A particle in a hexomino

· A · ·
B C D E
· F · ·

A to F are unit squares. Bound the lowest eigenvalue λ of the continuum −∇² in the lettered region, with ψ = 0 on its walls. How is the kinetic energy shared between the directions?

Bounds, including the ranges in percent, are rounded outwards (lower ones down, upper ones up). Gaps and those ranges come from the printed bounds.

Enlarging the region lowers λ, so the enclosing 4×3 box gives λ ≥ π²(1/16 + 1/9) ≥ 1.713. Rounding it into a disc of the same area 6 also lowers it (Faber–Krahn), so λ ≥ 2.4048²π/6 ≥ 3.028. Along a wall-to-wall chord of length ℓ, the kinetic energy is at least π²/ℓ² per unit probability. Summed over the axis-parallel chords through a point, 1/ℓ² is 1/16 + 1/9 = 25/144 in C; 1/16 + 1 = 17/16 in B, D and E; 1/9 + 1 = 10/9 in A and F. So λ ≥ 25π²/144 ≥ 1.713.

The inscribed 4×1 rectangle BCDE gives λ ≤ 17π²/16 ≤ 10.49. A better trial state mixes the normalized ground states of two rectangles, each extended by zero: u₁ on BCDE (4×1, level 10.49) and u₂ on ACF (1×3, level 10.97). Where they overlap, (∫uᵢuⱼ, ∫∇uᵢ·∇uⱼ) is (0.415, 0.712) for u₁u₂. These are rounded to the safe side, and ψ = 10u₁ + 9u₂ has ∫ψ² ≥ 255.7 and ∫|∇ψ|² ≤ 2065.73, so λ ≤ 8.079.

Hersch's method gives each shared edge its own number p, and adds p∫ψ² over that edge to the energy on one side and −p∫ψ² on the other, which changes nothing in total. Each square then separates into intervals with these Robin coefficients at their ends (∞ at walls), and λ is at least the lowest square's level. The table gives each interval's two coefficients and its ground state, with rounded constants and coordinates measured within the square, and adds up the exact levels, each rounded down.

square | x ends: ground state | y ends: ground state | level ≥
A | (∞, ∞): sin(πx) | (−2, ∞): sinh(1.92(1−y)) | 9.86 − 3.67 = 6.19
B | (∞, −2): sinh(1.92x) | (∞, ∞): sin(πy) | −3.67 + 9.86 = 6.19
C | (2, 2): cos(1.72x − 0.86) | (2, 2): cos(1.72y − 0.86) | 2.96 + 2.96 = 5.92
D | (−2, 2): exp(−2x) | (∞, ∞): sin(πy) | −4.00 + 9.86 = 5.86
E | (−2, ∞): sinh(1.92(1−x)) | (∞, ∞): sin(πy) | −3.67 + 9.86 = 6.19
F | (∞, ∞): sin(πx) | (∞, −2): sinh(1.92y) | 9.86 − 3.67 = 6.19

Hence λ ≥ 5.86, set by D. Subdividing tightens this. Each row below uses the optimal p on its grid for the lower bound, and Rayleigh–Ritz with piecewise biquadratic functions for the upper one. Graded parts grow as 1:3:5:… from both ends.

parts per side | numbers p | functions | lower | upper | gap/upper | time
1 | 5 | 11 | 5.98 | 6.80 | 12% | 4 ms
2 equal | 34 | 69 | 5.98 | 6.74 | 11% | 7 ms
4 equal | 164 | 329 | 6.26 | 6.66 | 6.0% | 20 ms
8 equal | 712 | 1425 | 6.43 | 6.63 | 3.0% | 40 ms
8 graded | 712 | 1425 | 6.525 | 6.606 | 1.2% | 60 ms
16 graded | 2960 | 5921 | 6.578 | 6.602 | 0.36% | 0.3 s

The certificate's 5.86 closes 79% of the gap between Faber–Krahn's 3.028 and the upper bound 6.602.

Let T be the ground state's kinetic energy along the x axis. Multiplying that term by t is the same as dividing lengths along the axis by √t, and the new level is at most 6.602 + (t − 1)T.

t | lower | upper | hence
0.25 | 3.027 | 3.040 | T ≤ 4.77
0.64 | 5.192 | 5.222 | T ≤ 3.92
0.81 | 5.901 | 5.937 | T ≤ 3.69
1.21 | 7.166 | 7.209 | T ≥ 2.68
1.44 | 7.708 | 7.753 | T ≥ 2.51
4 | 10.826 | 10.865 | T ≥ 1.40

With 6.578 ≤ λ ≤ 6.602, T is 40% to 57% of λ along x (the best trial state has 48.2%).